Proving the ground-state spin of a seven-site cluster with 12 bonds as the repulsion varies

The seven sites have one orbital each, and the 12 bonds are 1–2–3–4, 5–6, 1–4, 1–5, 1–6, 1–7, 2–5, 2–6, 2–7 and 3–5. The Hamiltonian is H = −t Σ hᵢⱼ + U Σ nᵢ↑nᵢ↓, where hᵢⱼ = Σσ (c†ᵢσ cⱼσ + h.c.) hops along a bond. Here t = −1, so energies are in units of |t|.

E(S) is the finite model's lowest energy with six electrons and total spin S. Which spin is lowest at each point of 8 ≤ U ≤ 24?

Lower bounds are rounded down, intervals where the spin is proved are rounded inwards, and those that contain a crossing outwards. Percentages come from the printed intervals.

The one-electron levels are −2.208, −1.736, −1.089, 0, 0.473, 0.812 and 3.748, so six free electrons close a shell below a gap of 1.089. Values on a grid prove nothing in between, but each E is a minimum of functions linear in U, and so is concave. It therefore lies above the chord through any two lower bounds, between their points, and below the straight line ⟨H(U)⟩ of any one trial state, whose slope is that state's number of doubly occupied sites. The lower bounds below come from verified Cholesky factorizations (the numbers of multiplets are 490 for S = 0 and 588 for S = 1; 0.5 s in all), and the lines from the lowest state at each point, rounded upwards.

U | E(0) ≥ | line above E(0) | E(1) ≥ | line above E(1) | other spins ≥
8 | −4.8409 | −6.4266 + 0.1983U | −4.6640 | −5.8633 + 0.15U | −4.3433
12 | −4.3087 | −5.3653 + 0.0881U | −4.2643 | −5.0568 + 0.0661U | −4.1002
14 | −4.1589 | −5.0503 + 0.0637U | −4.1518 | −4.8216 + 0.0479U | −4.0306
16 | −4.0483 | −4.8161 + 0.048U | −4.0687 | −4.6455 + 0.0361U | −3.9791
24 | −3.7979 | −4.2871 + 0.0204U | −3.8816 | −4.2434 + 0.0151U | −3.8639

The lines above E(1) from U = 16 and 24 meet at U ≈ 19.148, at a height of −3.9543. The nearest rival chord, under E(0), is at −3.9498 there and clears both ends too, so S = 1 on that whole interval. Between U = 14 and 16, the chord under E(1) minus the line −5.0503 + 0.0637U above E(0) goes from 0.0067 to −0.0376, which gives S = 0 from 14 up to 14.30. Between U = 16 and 14, the chord under E(0) minus the line −4.6455 + 0.0361U above E(1) goes from 0.0196 to −0.0188, which gives S = 1 from 16 down to 14.98. The points were chosen one at a time, each near the middle of a long stretch that was still open. Using every interval's chords and the lines from its two ends, they decide this much:

point added | proved | share of the range left open
8 and 24 | S = 0 on (8, 9.17); S = 1 on (22.85, 24) | 86%
16 | S = 0 on (8, 9.42); S = 1 on (15.69, 24) | 39%
12 | S = 0 on (8, 13.11); S = 1 on (15.33, 24) | 14%
14 | S = 0 on (8, 14.3); S = 1 on (14.98, 24) | 4.3%

The singlet and the triplet cross somewhere in 14.30 ≤ U ≤ 14.98. At U = 14 their lines' slopes are 0.0637 and 0.0479, so raising U favours the triplet.